LiH₂⁴⁺ as a symmetric line, lowest π state: a lower bound from the local energy of a combination of Slater functions

An electron moves around these fixed nuclei, with positions (x, y, z) in bohr:
  1: charge 3 at (0, 0, 0)
  2: charge 1 at (0, 0, 1.6)
  3: charge 1 at (0, 0, −1.6)
E is the lowest level that is odd in x. In atomic units, without the constant repulsion between the nuclei, H = −∇²/2 + V, where V is the sum over the nuclei of −(charge)/(distance from the nucleus). The lowest such state is χ = x times a positive function, as it has no nodes beyond those that its symmetry forces. Since ∇²χ = 0, ∇²(χf) = χΔf, where Δf = ∇²f + 2∇χ·∇f/χ.
A variational calculation with many Gaussians gives E ≈ −2.1400 (computed). The task is to prove a lower bound without a basis set.

Terms that are alike share a coefficient, and are written as sums:
  Σ is over all the nuclei
  Σ_A is over nucleus 1
  Σ_B is over nuclei 2 and 3
  Σ_K is over the pairs (1, 2) and (1, 3), 1.6 apart
  Σ_L is over the pair (2, 3), 3.2 apart
  Σ_T is over the triple (1, 2, 3)
Inside a sum, a, b and d are the electron's distances from the first, second and third nucleus. So |∇a| = 1 and Δa = 4/a, and c = ∇a·∇b is the cosine of the angle between the directions to the two nuclei. Also r² = x² + y² + z².

For a positive function P, which may have cusps but no kink across a surface, the local energy of φ = χP is
  W = Hφ/φ = V − ΔP/(2P).
For any state ψ of this symmetry, integration by parts gives ⟨ψ|H − W|ψ⟩ = ∫|∇ψ − ψ∇φ/φ|²/2 ≥ 0, so E ≥ inf W (Barta's inequality). If P is a linear combination of fixed functions, W ≥ a given bound is one linear constraint on the coefficients for each point, so the best bound comes from linear programs, and needs no integrals. Only a few constraints are active. Adding a multiple of f to P changes W at the rate ((V − W)f − Δf/2)/P. The sum of these rates, weighted by the active constraints' Lagrange multipliers, is the rate at which the best bound starts to change, so it gives the coefficient's sign. The exception is an f that outgrows P far away, as a negative coefficient would then make P negative. Limits are for ε → 0⁺. Where W diverges, the constraint is that its leading coefficient is not negative, and the rates are those of that coefficient. The rates use the printed coefficients. Multipliers and optimized values are only computed. The multipliers add up to 1, apart from those where W diverges, and negligible ones are left out. “Proved” means that P > 0 and W ≥ the bound were verified for all configurations by interval arithmetic on boxes, with 1/r as a coordinate far away, and with each pole bounded through its coefficient. Proved bounds are rounded down, and the gaps and their percentages come from the bounds and E as printed.

Far away, W tends to −k²/2 if P falls off as exp(−kr), so the bound can only approach E if k ≤ √(−2E) ≈ 2.07. Start with equal orbitals on all the nuclei, P = Σ(exp(−1.7a)). At a nucleus, W has a pole with coefficient 3.4/P minus the charge. For one nucleus of each kind:
  nucleus 1: P ≈ 1.132, coefficient 0.004
  nucleus 2: P ≈ 1.070, coefficient 2.178
No pole is negative, and E ≥ −3.22 is proved, which leaves a gap of 1.1 to the computed E. W is lowest at (0, 0, 0.4), 0.40 from nucleus 1, which is constraint (1).

Each new term comes from a scan of simple ones, with exponents and constants sized from the variational calculation. Every candidate in turn is added, with all the coefficients roughly optimized, and is set aside if that fails or makes them very large. One of the rest is picked by how close its bound comes to the computed E, with a penalty for a long formula. The other candidates shown are sampled afterwards, favouring those that gain, but leaving out any that beat it or nearly tie. Pairs of the candidates shown are tried too, though some may be skipped. A pair is kept only if it looks clearly better than those tried that include the term picked and have no tiny coefficient. The search also tries dropping a term that it added earlier. These tries are reported only when they are adopted.

Round 1. About 60 candidates are tried for a term βf, including these:
  f = Σ_A(exp(−1.7a)), Δf = Σ_A((2.89 − 6.8/a) exp(−1.7a)).
  f = Σ_K((b² − a²) exp(−3b)), Δf = Σ_K((12a²/b − 24b − 9a² + 12ac + 9b²) exp(−3b)).
  f = Σ_B(a² exp(−1.7a)), Δf = Σ_B((10 − 13.6a + 2.89a²) exp(−1.7a)). It outgrows P far away, so β ≥ 0.
  f = Σ_K(exp(−1.7a − 0.85b)), Δf = Σ_K((−6.8/a − 3.4/b + 0.7225(5 + 4c)) exp(−1.7a − 0.85b)).
With all the coefficients optimized again:
  f | rate at (1) | best β | bound
  Σ_A(exp(−1.7a)) | 1.1 | 3.7 | −2.64
  Σ_K((b² − a²) exp(−3b)) | 0.059 | no gain (meaning under about 1% of what is left to gain)
  Σ_B(a² exp(−1.7a)) | −2.3 | no gain
  Σ_K(exp(−1.7a − 0.85b)) | 1.1 | 2.9 | −2.49
Keep Σ_K(exp(−1.7a − 0.85b)), so that P = Σ(exp(−1.7a)) + β Σ_K(exp(−1.7a − 0.85b)).
With β = 3, E ≥ −2.5 is proved, which leaves a gap of 0.36.
At the optimum, the active constraint is:
  (1) (1.2, 0, 0), 1.2 from nucleus 1: multiplier 1

Round 2. About 60 candidates are tried for a term γf, including these:
  f = Σ_A(exp(−1.7a)).
  f = r² exp(−1.7√(2 + r²)), Δf = (10 + 2.89r⁴/(2 + r²) + 1.7r⁴/((2 + r²)√(2 + r²)) − 15.3r²/√(2 + r²)) exp(−1.7√(2 + r²)). It outgrows P far away, so γ ≥ 0.
  f = Σ_B(a exp(−3a)), Δf = Σ_B((4/a − 18 + 9a) exp(−3a)).
  f = Σ_K(exp(−1.36a − 0.34b)), Δf = Σ_K((−5.44/a − 1.36/b + 0.1156(17 + 8c)) exp(−1.36a − 0.34b)).
  f = Σ_T(abd exp(−0.57a − 0.57b − 0.57d)).
With all the coefficients optimized again:
  f | rate at (1) | best γ | bound
  Σ_A(exp(−1.7a)) | 0.15 | 9.8 | −2.26
  r² exp(−1.7√(2 + r²)) | −0.21 | no gain
  Σ_B(a exp(−3a)) | −0.044 | −2.4 | −2.35
  Σ_K(exp(−1.36a − 0.34b)) | 0.20 | 53 | −2.25
  Σ_T(abd exp(−0.57a − 0.57b − 0.57d)) | −0.53 | no gain
Keep Σ_K(exp(−1.36a − 0.34b)), so that P = Σ(exp(−1.7a)) + β Σ_K(exp(−1.7a − 0.85b)) + γ Σ_K(exp(−1.36a − 0.34b)).
With γ = 50 and β = 80, E ≥ −2.252 is proved, which leaves a gap of 0.11.
At the optimum, the active constraints are:
  (1) (1.1, 0, 0), 1.1 from nucleus 1: multiplier 0.98
  (2) (0, 0, 2.2), 0.60 from nucleus 2: multiplier 0.02

Round 3. So far k = 1.7. Try other values in P = Σ(exp(−ka)) + β Σ_K(exp(−ka − 0.5kb)) + γ Σ_K(exp(−0.8ka − 0.2kb)), optimizing the coefficients for each:
  k = 1.4: −2.855
  k = 1.6: set aside (meaning that the optimization failed, or made a coefficient far larger)
  k = 1.7: −2.251
  k = 1.9: set aside
  k = 2: set aside
So k stays at 1.7.

Round 4. About 60 candidates are tried for a term δf, including these:
  f = Σ_K(b exp(−1.7a)), Δf = Σ_K((4/b − 6.8b/a + 2.89b − 3.4c) exp(−1.7a)). It outgrows P far away, so δ ≥ 0.
  f = r² exp(−1.7√(2 + r²)). It outgrows P far away, so δ ≥ 0.
  f = Σ_L(exp(−0.85a − 0.85b)), Δf = Σ_L((−3.4/a − 3.4/b + 1.445(1 + c)) exp(−0.85a − 0.85b)).
  f = Σ_L(ab exp(−0.85a − 0.85b)), Δf = Σ_L((4a/b + 4b/a − 1.7a(3 + c) − 1.7b(3 + c) + 2c + 1.445ab(1 + c)) exp(−0.85a − 0.85b)). It outgrows P far away, so δ ≥ 0.
  f = Σ_L(exp(−0.34a − 1.36b) + exp(−1.36a − 0.34b)), Δf = Σ_L((−1.36/a − 5.44/b + 0.1156(17 + 8c)) exp(−0.34a − 1.36b) + (−5.44/a − 1.36/b + 0.1156(17 + 8c)) exp(−1.36a − 0.34b)).
With all the coefficients optimized again:
  f | rates at (1), (2) | weighted sum | best δ | bound
  Σ_K(b exp(−1.7a)) | 0.0038, −0.026 | 0.0032 | 3.0 | −2.244
  r² exp(−1.7√(2 + r²)) | −0.0073, −0.0055 | −0.0073 | no gain
  Σ_L(exp(−0.85a − 0.85b)) | −0.00049, 0.0043 | −0.00039 | −11 | −2.202
  Σ_L(ab exp(−0.85a − 0.85b)) | −0.0052, −0.026 | −0.0056 | no gain
  Σ_L(exp(−0.34a − 1.36b) + exp(−1.36a − 0.34b)) | −0.0025, 0.061 | −0.0012 | −2.1 | −2.204
Keep Σ_L(exp(−0.85a − 0.85b)), so that P = Σ(exp(−1.7a)) + β Σ_K(exp(−1.7a − 0.85b)) + γ Σ_K(exp(−1.36a − 0.34b)) + δ Σ_L(exp(−0.85a − 0.85b)).
With δ = −11, γ = 11 and β = 7, E ≥ −2.204 is proved, which leaves a gap of 0.064.
At the optimum, the active constraints are:
  (1) (1.2, 0, 0), 1.2 from nucleus 1: multiplier 0.57
  (2) (1.1, 0, 1.1), 1.2 from nucleus 2: multiplier 0.43
  (3) (ε, 0, 0), on nucleus 1: the coefficient of 1/ε in W, multiplier 0.24

Round 5. About 60 candidates are tried for a term ηf, including these:
  f = Σ_K((b − a) exp(−1.7b)), Δf = Σ_K((−4/a + 4/b − 6.8(b − a)/b + 3.4(c − 1) + 2.89(b − a)) exp(−1.7b)).
  f = Σ_K(exp(−0.85a − 0.85b)), Δf = Σ_K((−3.4/a − 3.4/b + 1.445(1 + c)) exp(−0.85a − 0.85b)).
  f = Σ_L(ab exp(−1.5a − 1.5b)), Δf = Σ_L((4a/b + 4b/a − 9a − 9b + 2c + 4.5ab − 3ac − 3bc + 4.5abc) exp(−1.5a − 1.5b)).
  f = Σ_K(exp(−0.85a − 0.85b)/(a + b)), Δf = Σ_K((−3.4/(a(a + b)) − 3.4/(b(a + b)) + 1.445(1 + c)/(a + b) − 4/(a(a + b)²) − 4/(b(a + b)²) + 3.4(1 + c)/(a + b)² + 4(1 + c)/(a + b)³) exp(−0.85a − 0.85b)).
  f = Σ_B(a exp(−6a)), Δf = Σ_B((4/a − 36 + 36a) exp(−6a)).
  f = Σ_B(a³ exp(−1.7a)), Δf = Σ_B((18a − 17a² + 2.89a³) exp(−1.7a)). It outgrows P far away, so η ≥ 0.
  f = Σ_B(a exp(−1.7a)), Δf = Σ_B((4/a − 10.2 + 2.89a) exp(−1.7a)). It outgrows P far away, so η ≥ 0.
With all the coefficients optimized again:
  f | rates at (1), (2), (3) | weighted sum | best η | bound
  Σ_K((b − a) exp(−1.7b)) | 0.015, 0.046, −0.022 | 0.023 | 0.27 | −2.193
  Σ_K(exp(−0.85a − 0.85b)) | −0.010, 0.031, −0.040 | −0.0020 | no gain
  Σ_L(ab exp(−1.5a − 1.5b)) | 0.00099, 0.0027, −0.0038 | 0.00081 | 15 | −2.182
  Σ_K(exp(−0.85a − 0.85b)/(a + b)) | −0.0090, 0.0082, −0.0010 | −0.0018 | −1.9 | −2.199
  Σ_B(a exp(−6a)) | −0.00011, −0.0031, −0.000039 | −0.0014 | −1.7 | −2.200
  Σ_B(a³ exp(−1.7a)) | −0.17, −0.28, −0.097 | −0.24 | no gain
  Σ_B(a exp(−1.7a)) | −0.039, 0.042, −0.038 | −0.013 | no gain
Keep Σ_L(ab exp(−1.5a − 1.5b)), so that P = Σ(exp(−1.7a)) + β Σ_K(exp(−1.7a − 0.85b)) + γ Σ_K(exp(−1.36a − 0.34b)) + δ Σ_L(exp(−0.85a − 0.85b)) + η Σ_L(ab exp(−1.5a − 1.5b)).
With η = 16, δ = −10, γ = 5 and β = 3.23, E ≥ −2.183 is proved, which leaves a gap of 0.043.
At the optimum, the active constraints are:
  (1) (1.2, 0, 0), 1.2 from nucleus 1: multiplier 0.76
  (2) (1.2, 0, 0.8), 1.4 from nuclei 1 and 2: multiplier 0.18
  (3) (0, 0, 1.2), 0.40 from nucleus 2: multiplier 0.06
  (4) (ε, 0, 0), on nucleus 1: the coefficient of 1/ε in W, multiplier 0.066

Round 6. About 55 candidates are tried for a term ζf, including these:
  f = Σ_K(b² exp(−1.7a)), Δf = Σ_K((10 − 6.8b²/a + 2.89b² − 6.8bc) exp(−1.7a)). It outgrows P far away, so ζ ≥ 0.
  f = Σ_B(a exp(−1.7a)). It outgrows P far away, so ζ ≥ 0.
  f = Σ_K(exp(−1.7b)/(1 + a)), Δf = Σ_K((−6.8/(b(1 + a)) + 2.89/(1 + a) − 4/(a(1 + a)²) + 3.4c/(1 + a)² + 2/(1 + a)³) exp(−1.7b)).
  f = Σ_B(exp(−3a)), Δf = Σ_B((9 − 12/a) exp(−3a)).
  f = exp(−3√(5 + r²)), Δf = (9r²/(5 + r²) + 3r²/((5 + r²)√(5 + r²)) − 15/√(5 + r²)) exp(−3√(5 + r²)).
  f = Σ_K(exp(−3a − 3b)), Δf = Σ_K((−12/a − 12/b + 18 + 18c) exp(−3a − 3b)).
With all the coefficients optimized again:
  f | rates at (1), (2), (3), (4) | weighted sum | best ζ | bound
  Σ_K(b² exp(−1.7a)) | −0.14, −0.072, −1.2, 0.25 | −0.17 | no gain
  Σ_B(a exp(−1.7a)) | −0.082, −0.0021, −0.56, −0.076 | −0.10 | no gain
  Σ_K(exp(−1.7b)/(1 + a)) | −0.025, −0.0036, 0.69, −0.016 | 0.021 | 0.18 | −2.180
  Σ_B(exp(−3a)) | −0.012, −0.022, 1.3, −0.0060 | 0.065 | 0.11 | −2.178
  exp(−3√(5 + r²)) | 0.00021, 0.00015, −0.00040, −0.00044 | 0.00013 | 17 | −2.180
  Σ_K(exp(−3a − 3b)) | −0.00090, −0.0011, 0.081, 0.0060 | 0.0044 | 3.9 | −2.174
Keep Σ_K(exp(−3a − 3b)), so that P = Σ(exp(−1.7a)) + β Σ_K(exp(−1.7a − 0.85b)) + γ Σ_K(exp(−1.36a − 0.34b)) + δ Σ_L(exp(−0.85a − 0.85b)) + η Σ_L(ab exp(−1.5a − 1.5b)) + ζ Σ_K(exp(−3a − 3b)).
With ζ = 4, η = 21, δ = −12, γ = 6 and β = 3.86, E ≥ −2.175 is proved, which leaves a gap of 0.035.

So far, P = Σ(exp(−1.7a)) + 3.86 Σ_K(exp(−1.7a − 0.85b)) + 6 Σ_K(exp(−1.36a − 0.34b)) − 12 Σ_L(exp(−0.85a − 0.85b)) + 21 Σ_L(ab exp(−1.5a − 1.5b)) + 4 Σ_K(exp(−3a − 3b))
gives E ≥ −2.175. The gap is 1.6% of the binding energy, −E.

The search went further. Those steps are left out, as each gained little or was not proved, but they did lead to a better bound. The best one proved is E ≥ −2.172, which leaves a gap of 0.032, and comes from
  P = Σ(exp(−1.7a)) + 4.01 Σ_K(exp(−1.7a − 0.85b)) + 6 Σ_K(exp(−1.36a − 0.34b)) − 12.1 Σ_L(exp(−0.85a − 0.85b)) + 22 Σ_L(ab exp(−1.5a − 1.5b)) + 4 Σ_K(exp(−3a − 3b)) − Σ_A(a exp(−6a)).